Completing the square for H₅⁴⁺ as a piece of the face-centred cubic lattice

Nuclei 1–5, each of charge 1, are fixed at (0,0,0), (0,1,1), (1,0,1), (2,0,0) and (2,1,1), in units of 3/√2. An electron in ℝ³, at distances r₁, …, r₅ from them, has H = −½Δ − 1/r₁ − … − 1/r₅ in atomic units. We bound its ground energy E from below by an inequality that holds point by point.

Bounds are rounded outwards (lower ones down, upper ones up). Gaps, and the percentages of them closed, come from the printed numbers.

For any real vector field F, ‖∇ψ + Fψ‖² ≥ 0 shows that E is at least the infimum of W = V + ½div F − ½|F|², V being H's potential. With unit vectors uᵢ pointing away from the nuclei, div uᵢ = 2/rᵢ. So F = u₁ + u₂ + u₃ + u₄ + u₅ cancels V exactly, but reaches |F| = 5 far away and proves only E ≥ −12.5.

The point group C₂v makes the sites within {1,2,4,5} equivalent. The distances are
site | to 1 | to 2 | to 3 | to 4 | to 5
1 | 0 | 3 | 3 | 4.24 | 5.20
3 | 3 | 3 | 0 | 3 | 3

Keep those cusps but let F = Σ fᵢuᵢ weaken with tᵢ = rᵢ/(rᵢ + 3). Then V + ½div F = Σ [(fᵢ − Zᵢ)/rᵢ + ½uᵢ·∇fᵢ], Zᵢ being the charges. Tuning the coefficients, and then searching among round ones nearby, gives
f₁ = 1 − 1.6t₁ − 3.1t₁² + 2.5t₁t₂ + 0.9t₁t₃ + 2.4t₁t₄ − 2.3t₁t₅,
f₃ = 1 − 3.8t₃ − 3.2t₃² + 2.2t₃(t₁+t₂+t₄+t₅),
and the others by symmetry. Far away every t is 1, so Σ fᵢ = 4×(−0.2) + 2.8 = 2 and W = −2. At some nearer points, in floating point, with W from the two rounded columns before it:
point | all tᵢ | all fᵢ | V + ½div F | ½F² | W
centroid | 0.47 0.47 0.29 0.47 0.47 | 0.27 0.27 0.82 0.27 0.27 | −1.797 | 0.246 | −2.043
midway 1–2 | 0.33 0.33 0.46 0.60 0.60 | 0.56 0.56 0.45 0.09 0.09 | −1.669 | 0.185 | −1.854
midway 1–3 | 0.33 0.46 0.33 0.53 0.57 | 0.59 0.19 0.77 0.06 0.20 | −1.725 | 0.097 | −1.822
midway 1–4 | 0.41 0.55 0.41 0.41 0.55 | 0.42 0.16 0.64 0.42 0.16 | −1.596 | 0.351 | −1.947
midway 1–5 | 0.46 0.46 0.33 0.46 0.46 | 0.29 0.29 0.74 0.29 0.29 | −1.767 | 0.273 | −2.040
At a nucleus W stays finite, but can depend on the direction of approach: −1.89 ± 0.11 at 1 and −1.81 at 3. The lowest value that a search finds is −2.043, at the distances 2.6, 2.6, 1.2, 2.6, 2.6 from the nuclei. Points prove nothing between them, so interval arithmetic covers space, up to symmetry, with about 50000 boxes, and proves W ≥ −2.05 in all of them and beyond. Hence E ≥ −2.05.

W is concave in the coefficients, so tuning them is a convex problem. The proved floors below come from unrounded coefficients, tuned with a penalty on their size and a margin far away to spare boxes; the last column is the optimum without those, on sample points and uncertified. If ten million boxes give no proof, the penalty is raised, and the table counts only the last try. Gaps are measured from the top of −1.9252 ≤ E ≤ −1.9210, which 14 Sturmian shells give in 2.3 s.
terms in fᵢ | coefficients | E ≥ | gap/(−E) | boxes | time | optimum
tᵢ | 2 | −3.11 | 62% | 2000 | 0.5 s | −3.06
up to tᵢ² | 4 | −3.01 | 57% | 3000 | 0.9 s | −2.97
up to tᵢ⁴ | 8 | −2.17 | 13% | 30000 | 0.7 s | −2.14
up to tᵢ², tᵢtⱼ | 9 | −2.018 | 5.0% | 100000 | 1.9 s | −2.015
up to tᵢ³, tᵢtⱼ | 11 | −1.997 | 4.0% | 300000 | 3.3 s | −1.995
up to tᵢ⁴, tᵢtⱼ, tᵢ²tⱼ, tᵢtⱼ² | 23 | −1.954 | 1.7% | 700000 | 7.2 s | −1.952

From the optimum −2.97, two more powers of tᵢ close 79% of the gap, and the products tᵢtⱼ instead close 91%. Leaving out one product and its symmetric partners lowers the optimum −2.015 to −2.180 for t₁t₃ (3 apart), −2.070 for t₁t₂ (3 apart), −2.058 for t₁t₅ (5.20 apart) and −2.050 for t₁t₄ (4.24 apart).